The scattering parameter of the tail 1/r⁶ + 1/r⁸ outside a hard core in four dimensions, ℓ = 0, bounded by its Born series

In the continuum in four dimensions, H = −∇² + g v(r) (ħ = 1, mass ½), with v(r) = 1/r⁶ + 1/r⁸ outside a hard core at r = 1, where the wavefunction vanishes. At zero energy and ℓ = 0 the radial function R approaches 1 − a/r². How tightly do N Born terms confine a at g = 150 and g = −24, and what changes with v divided by r²?

Bounds are rounded outwards (lower ones down, upper ones up), as is the limit on the eigenvalues x, but coefficients in formulas go to the nearest. Percentages, except shares of μ, come from the printed numbers.

Expand r²R = Σ(−g)ⁿfₙ from the free solution f₀ = r² − 1. Later orders are bounded and solve −fₙ₊₁″ + fₙ₊₁′/r = v fₙ with fₙ₊₁(1) = 0. Then a = 1 + m₀g − m₁g² + m₂g³ − …, with mₙ = fₙ₊₁(∞).

v f₀ = 1/r⁴ − 1/r⁸
f₁ = 5/48 − 1/(8r²) + 1/(48r⁶)
m₀ = 5/48 ≈ 0.1041667
v f₁ = 5/(48r⁶) − 1/(48r⁸) − 1/(8r¹⁰) + 1/(48r¹²) + 1/(48r¹⁴)
f₂ = 71/26880 − 5/(1152r⁴) + 1/(2304r⁶) + 1/(640r⁸) − 1/(5760r¹⁰) − 1/(8064r¹²)
m₁ = 71/26880 ≈ 0.002641369
v f₂ = 71/(26880r⁶) + 71/(26880r⁸) − 5/(1152r¹⁰) − 1/(256r¹²) + 23/(11520r¹⁴) + 1/(720r¹⁶) − 1/(3360r¹⁸) − 1/(8064r²⁰)
f₃ = 1103/11612160 − 71/(645120r⁴) − 71/(1290240r⁶) + 1/(18432r⁸) + 1/(30720r¹⁰) − 23/(1935360r¹²) − 1/(161280r¹⁴) + 1/(967680r¹⁶) + 1/(2903040r¹⁸)
m₂ = 1103/11612160 ≈ 0.00009498663
m₃ ≈ 3.581098×10⁻⁶, m₄ ≈ 1.363191×10⁻⁷, m₅ ≈ 5.200645×10⁻⁹, m₆ ≈ 1.985125×10⁻¹⁰

These are moments of a positive measure μ on the eigenvalues x of the Birman–Schwinger kernel K = √v (−∇²)⁻¹ √v, and a − 1 = ∫ g dμ/(1 + gx). Here Tr K = 1/16 = 0.0625 and Tr K² = 127/80640 ≈ 0.0015749, which exceeds each x², so 0 < x < 1/25. For g > −25, Jensen's inequality for dμ shows that 1 + (5g/48)/(1 + 71g/2800) is below a for repulsion and above it for attraction. For x dμ it gives a ≤ 1 + 5g/48 − (71g²/26880)/(1 + 1103g/30672). For (1 − 25x)dμ, whose mean is (m₁ − 25m₂)/(m₀ − 25m₁) = 3097/442800, it gives a ≥ 1 + (15129g/327376)/(1 + 3097g/442800) + (28459g/491064)/(1 + g/25). With m₀m₂ − m₁² = 28459/9754214400, m₀m₃ − m₁m₂ ≈ 1.2214×10⁻⁷ and m₁m₃ − m₂² ≈ 4.3654×10⁻¹⁰, the two-point Gauss rule sharpens the first formula to 1 + (5g/48 + 0.00171923g²)/(1 + 0.0418617g + 0.000149622g²). Decimals are shown rounded, while these formulas, the Born sums and the bounds use unrounded ones. The tables use such rules for N moments, fixing nodes at the ends of the range as needed (Radau, Lobatto), and gaps are relative to a − 1 as found by direct integration.

At g = 150 the series diverges, its radius being below m₀/m₁ ≈ 39.44:
N | Born sum | lower | upper | gap
1 | 16.63 | 3.23 | 16.7 | 252%
2 | −42.81 | 4.25 | 8.14 | 73%
3 | 277.8 | 5.62 | 7.34 | 32%
4 | −1535 | 6.10 | 6.88 | 15%
5 | 8817 | 6.16 | 6.412 | 4.7%
6 | −50420 | 6.341 | 6.399 | 1.1%
7 | 288800 | 6.3441 | 6.3546 | 0.20%
Direct integration (uncertified) gives 6.3529, so the upper bound has 68% of the slack at N = 4.

At g = −24 the sector has no bound state, since 24 < 25:
N | Born sum | lower | upper | gap
1 | −1.500 | −61.5 | −1.5 | 308%
2 | −3.021 | −39.6 | −5.3 | 176%
3 | −4.335 | −35.2 | −12.6 | 116%
4 | −5.523 | −32.3 | −17.52 | 76%
5 | −6.608 | −26.6 | −18.400 | 42%
6 | −7.602 | −19.9 | −18.4696 | 7.3%
7 | −8.512 | −18.555 | −18.47323 | 0.42%
Direct integration (uncertified) gives −18.47338, so the four-term sum misses by 67% and the Gauss rule by 4.9%.

With v divided by r²:
v f₀ = 1/r⁶ − 1/r¹⁰
f₁ = 7/240 − 1/(24r⁴) + 1/(80r⁸)
m₀ = 7/240 ≈ 0.02916667
v f₁ = 7/(240r⁸) + 7/(240r¹⁰) − 1/(24r¹²) − 1/(24r¹⁴) + 1/(80r¹⁶) + 1/(80r¹⁸)
f₂ = 1/2100 − 7/(11520r⁶) − 7/(19200r⁸) + 1/(2880r¹⁰) + 1/(4032r¹²) − 1/(17920r¹⁴) − 1/(23040r¹⁶)
m₁ = 1/2100 ≈ 0.0004761905
m₂ = 57457/5930496000, m₃ ≈ 2.034426×10⁻⁷
Now Tr K = 1/30 ≈ 0.033333 and Tr K² = 193/403200 ≈ 0.00047867, so 0 < x < 1/45. For g > −45, 1 + 0.0101000g/(1 + 37097g/7138560) + 0.0190667g/(1 + g/45) ≤ a ≤ 1 + 7g/240 − (g²/2100)/(1 + 0.0203456g). At g = 150 that is 2.511 ≤ a ≤ 2.74, around the integrated 2.610, a gap of 14% instead of 32%. The Gauss rule 1 + (7g/240 + 0.000213631g²)/(1 + 0.0236510g + 0.0000539657g²) gives a ≥ 2.593. Numerically, the largest x is 1/47.25 instead of 1/26.19, and its share of μ 73% instead of 62%.